Weighted cluster bounds for the Kondo–Heisenberg model on the two-leg ladder with flux π at n = 1

Spin-½ electrons move on an infinite one-dimensional lattice with sites A and B in each cell. Each site i also has a localized spin ½, labelled i′. Each cell's bonds, with the far end's cell offset in brackets, are of two types:
  α: A–A(1), with t = 1, J′ = 1; B–B(1), with t = −1, J′ = 1
  β (rungs): A–B, with t = 0.5, J′ = 0.25
Each site has three bonds.

  H = Σ_bonds [−t T_ij + J′ S_i′·S_j′] + Σ_sites J_K S_i·S_i′,

with T_ij = Σ_σ (c†_iσ c_jσ + h.c.) and S_i the spin at i. Here J_K = −4. There is n = 1 electron per site, and e is the ground-state energy per site. How well do clusters of 2 to 5 sites bound e from below?

Bounds are rounded outwards (lower ones down, upper ones up), and levels are rounded down unless marked “about”. Gaps and percentages come from the printed numbers.

Single bonds. Sharing each site's terms equally among its bonds writes H as a sum of two-site operators h.
  α, 2 per cell: h = −T_12 + S_1′·S_2′ − (4/3)(S_1·S_1′ + S_2·S_2′). With N = 0 to 4 electrons the lowest levels are −0.75, 1/12 − (1/6)√133 ≥ −1.8388, −2.9041, 1/12 − (1/6)√133 ≥ −1.8388 and −0.75.
  β, 1 per cell: h = −0.5 T_12 + 0.25 S_1′·S_2′ − (4/3)(S_1·S_1′ + S_2·S_2′). The levels are −0.1875, 13/48 − (1/24)√721 ≥ −0.8480, −1.4490, 13/48 − (1/24)√721 ≥ −0.8480 and −0.1875.
The minima add, so e ≥ [2 × (−2.9041) − 1.449]/2 = −3.6286.

Upper bounds come from trial states. Uncorrelated sites, filled at random so as to minimize just the on-site terms, have energy −1. A Fermi sea among frozen local spins (hardly any net spin) gives e ≤ −2.0367. Matrix-product states of bond dimension 16, 40 and 100 give e ≤ −2.0391, −2.1753 and −2.2044. A gap is the distance from a lower bound to −2.2044, relative to the energy −1 + 2.2044 = 1.2044 gained over the uncorrelated sites.

Anderson's clusters. Averaging a ground state over the lattice's symmetries keeps its energy and gives equivalent terms equal means. All sites are equivalent. Symmetries may change signs of c, so within a type a hopping on a bond of opposite t counts with a minus sign. So if a cluster operator h has the same total coefficient, for each type of term, as one cell of H, then 2e = ⟨h⟩, which is at least the lowest level λ of h over all sectors of particle number and Sᶻ. Particle–hole symmetry makes a chemical potential unnecessary. A cluster's means refer to the lowest state of h, or to a mixture if there are several. The table gives the lower bound on e when each total is shared equally, and when the shares are optimized. Sites are named by position, so B1 is site B of cell 1.
row | sites | shape | bonds | largest sector | equal weights | optimized | gap | seconds
(a) | A0 B0 A1 | path | 1α 1β | 56 | −3.2853 | −3.1099 | 75% | <0.1
(b) | A0 B0 A1 B1 | 4-ring | 2α 2β | 346 | −3.1077 | −3.1077 | 75% | 0.1
(c) | A0 A1 B1 A2 | star | 2α 1β | 346 | −2.5787 | −2.3864 | 15% | 0.2
(d) | A0 B0 A1 B1 A2 | 4-ring, one dangling site | 3α 2β | 2252 | −2.6689 | −2.3851 | 15% | 16
With equal weights (d) loses to some smaller cluster. Optimized, (c) with 4 sites beats every equal-weight row. At equal size, optimized (c) beats (b) despite having fewer bonds.

Number the sites as listed, from 1. Row (a) has bonds α 13, β 12. Its optimized weights round to
  h = −2 T_13 − 0.5 T_12 − 5.63 S_1·S_1′ + 0.01 S_2·S_2′ − 2.38 S_3·S_3′ + 2 S_1′·S_3′ + 0.25 S_1′·S_2′.
With 0, 1, 2, … electrons the lowest levels are about −1.51, −4.06, −6.219, −6.223, −6.219, −4.06, −1.51. The proved minimum gives e ≥ −6.2226/2 = −3.1113. A separate certificate, not shown, has less rounded coefficients, and its own minimum over all particle numbers gives −3.1099.

Row (c) has bonds α 12 24, β 23. In its certificate, h is the sum over rows of the coefficient times the average of the operators.
operators | equal share | mean at equal shares (uncertified) | optimized coefficient, rounded
S_i·S_i′, total −8:
  S_1·S_1′, S_4·S_4′ | 1/2 | 0.17 | 0
  S_2·S_2′ | 1/4 | 0.10 | −8
  S_3·S_3′ | 1/4 | 0.23 | 0
The terms that leave no choice add −2(T_12 + T_24)/2 − 0.5 T_23 + 2(S_1′·S_2′ + S_2′·S_4′)/2 + 0.25 S_2′·S_3′.
The levels are about −1.03, −3.82, −4.773, −4.773, −4.773, −4.773, −4.773, −3.82, −1.03. The proved minimum gives e ≥ −4.7727/2 ≥ −2.3864. Equal weights let ⟨S_3·S_3′⟩ exceed ⟨S_2·S_2′⟩ by 0.13, and the optimum brings both to about 0.15.

Reweighting (c) gains 0.1923, or 51% of its gap at equal weights.

The gap 0.1820 of (c) splits among the terms of H by the difference of their uncertified means (each T as on the first bond of its type):
term | coefficient per site | mean in the bound | in the best trial state | part of the gap
T_ij on α bonds | −1 | 1.186 | 1.023 | 0.163
T_ij on β bonds | −0.25 | 0.593 | 0.681 | −0.022
S_i·S_i′ | −4 | 0.146 | 0.150 | −0.016
S_i′·S_j′ on α bonds | 1 | −0.450 | −0.386 | 0.064
S_i′·S_j′ on β bonds | 0.125 | −0.156 | −0.208 | −0.007

Result: −2.3851 ≤ e ≤ −2.2044, a gap of 15%. The lower bound comes from row (d), by a separate certificate that is not shown. The best mean-field energy found, −2.0367, is too high by 0.1677 to 0.3484.